Ising sawtooth chain, with J₁, J₂, J₃ and h

Each cell of an infinite sawtooth chain has spins a and b, each ±1. A prime marks a spin of the previous cell. The energy is the sum over cells of w = J₁aa′ + J₂(ab + ab′) + J₃bb′ − h(a + b). Bound the least energy per cell, E₀, over all sequences, for (J₁, J₂, J₃, h) = (6, 7, 2, 7), (1, 3, 2, 6) and (3, 4, −1, 11).

Write a cell (a, b) as U = ++, X = +−, Y = −+ or D = −−. A sequence is a walk v → v′ on 4 states, the last cell, and w(x) is the cost of appending x. For any function u, u(v′) − u(v) telescopes, so E₀ ≥ min [w + u(v′) − u(v)] over all steps. Any cycle's mean cost is an upper bound, and the best u reaches the minimum mean cycle.

For (6, 7, 2, 7), no step is cheaper than appending U to D, so E₀ ≥ −6 − 2 − 14 = −22. Let fₖ(v) = min [w + fₖ₋₁(v′)], with f₀ = 0, be the least cost of k steps from v.

v | w(U) | w(X) | w(Y) | w(D) | f₁ | f₂ | f₃ | f₄
U | 8 | 4 | −18 | 6 | −18 | −26 | −40 | −54
X | −10 | −6 | −8 | 24 | −10 | −28 | −36 | −50
Y | −4 | −8 | −6 | 18 | −8 | −22 | −36 | −44
D | −22 | −18 | 4 | 36 | −22 | −40 | −48 | −62

Cutting the walk into free pieces of k steps gives E₀ ≥ min fₖ/k = −22, −20, −16, −31/2. Karp's algorithm finds the cycle (UYX), which gives E₀ ≤ −12, leaving gaps of 21%, 17%, 8.3%, 7.3%. Gaps are relative to the full range of the energy per cell, from the minimum to the maximum mean cycle, 48. Take u = min [fₖ + 12k] over k = 0 to 4. Then no excess Δ = w + u(v′) − u(v) + 12 is negative:

v | u | Δ(U) | Δ(X) | Δ(Y) | Δ(D)
U | −6 | 20 | 18 | 0 | 8
X | −4 | 0 | 6 | 8 | 24
Y | 0 | 2 | 0 | 6 | 14
D | −16 | 0 | 6 | 32 | 48

Δ vanishes along X → U → Y → X, which repeats (UYX), so E₀ = (−J₁ − 2J₂ − J₃ − 2h)/3 = −12. No other cycle ties. A cheapest fault, …(UYX) UYUYX (UYX)…, pays 2 on Y → U. Now vary h ≥ 0 alone. As E₀ is concave, certificates at the crossings and limits (not shown) prove the whole table.

a ground state | E₀ | range
(UD) | −8 | 0 ≤ h ≤ 1
(UYX) | (−22 − 2h)/3 | 1 ≤ h ≤ 10
(UY) | −4 − h | 10 ≤ h ≤ 26
(U) | 22 − 2h | h ≥ 26

For (1, 3, 2, 6), no step is cheaper than appending U to D, so E₀ ≥ −1 − 2 − 12 = −15.

v | w(U) | w(X) | w(Y) | w(D) | f₁ | f₂ | f₃ | f₄
U | −3 | −1 | −5 | 9 | −5 | −14 | −21 | −28
X | −13 | −3 | −3 | 19 | −13 | −18 | −27 | −34
Y | −5 | −3 | −3 | 11 | −5 | −16 | −21 | −30
D | −15 | −5 | −1 | 21 | −15 | −20 | −29 | −36

So E₀ ≥ min fₖ/k = −15, −10, −29/3, −9. Karp's algorithm finds the cycle (UX), which gives E₀ ≤ −7, leaving gaps of 29%, 11%, 9.5%, 7.1%. Gaps are relative to the full range, 28. Take u = min [fₖ + 7k] over k = 0 to 4. Then no excess Δ = w + u(v′) − u(v) + 7 is negative:

v | u | Δ(U) | Δ(X) | Δ(Y) | Δ(D)
U | 0 | 4 | 0 | 0 | 8
X | −6 | 0 | 4 | 8 | 24
Y | −2 | 4 | 0 | 4 | 12
D | −8 | 0 | 4 | 12 | 28

Δ vanishes along X → U → X, which repeats (UX), so E₀ = J₁ − J₃ − h = −7. Other cycles, such as (UYX), have no excess either. In all, 4 steps on 3 states lie on such cycles. The largest eigenvalue of their adjacency matrix is the root 1.3247 of x³ − x − 1, whose logarithm, 0.281, is the residual entropy per cell. Now vary J₂ alone.

a ground state | E₀ | range
(U) | 2J₂ − 9 | J₂ ≤ 1
(UX) | −7 | 1 ≤ J₂ ≤ 3
(UYX) | (−15 − 2J₂)/3 | 3 ≤ J₂ ≤ 6
(X) | 3 − 2J₂ | J₂ ≥ 6

For (3, 4, −1, 11), no step is cheaper than appending U to D, so E₀ ≥ −3 + 1 − 22 = −24.

v | w(U) | w(X) | w(Y) | w(D) | f₁ | f₂ | f₃ | f₄
U | −12 | 4 | −12 | 20 | −12 | −30 | −42 | −60
X | −18 | −6 | −2 | 26 | −18 | −30 | −48 | −60
Y | −18 | −2 | −6 | 26 | −18 | −30 | −48 | −60
D | −24 | −12 | 4 | 32 | −24 | −36 | −54 | −66

So E₀ ≥ min fₖ/k = −24, −18, −18, −33/2. Karp's algorithm finds the cycle (UY), which gives E₀ ≤ −15, leaving gaps of 19%, 6.4%, 6.4%, 3.2%. Gaps are relative to the full range, 47. Take u = min [fₖ + 15k] over k = 0 to 4. Then no excess Δ = w + u(v′) − u(v) + 15 is negative:

v | u | Δ(U) | Δ(X) | Δ(Y) | Δ(D)
U | 0 | 3 | 16 | 0 | 26
X | −3 | 0 | 9 | 13 | 35
Y | −3 | 0 | 13 | 9 | 35
D | −9 | 0 | 9 | 25 | 47

Δ vanishes along Y → U → Y, which repeats (UY), so E₀ = J₃ − J₁ − h = −15. No other cycle ties. A cheapest fault, …(UY) UUY (UY)…, pays 3 on U → U. Now vary h ≥ 0 alone.

a ground state | E₀ | range
(X) | −6 | 0 ≤ h ≤ 2
(UY) | −4 − h | 2 ≤ h ≤ 14
(U) | 10 − 2h | h ≥ 14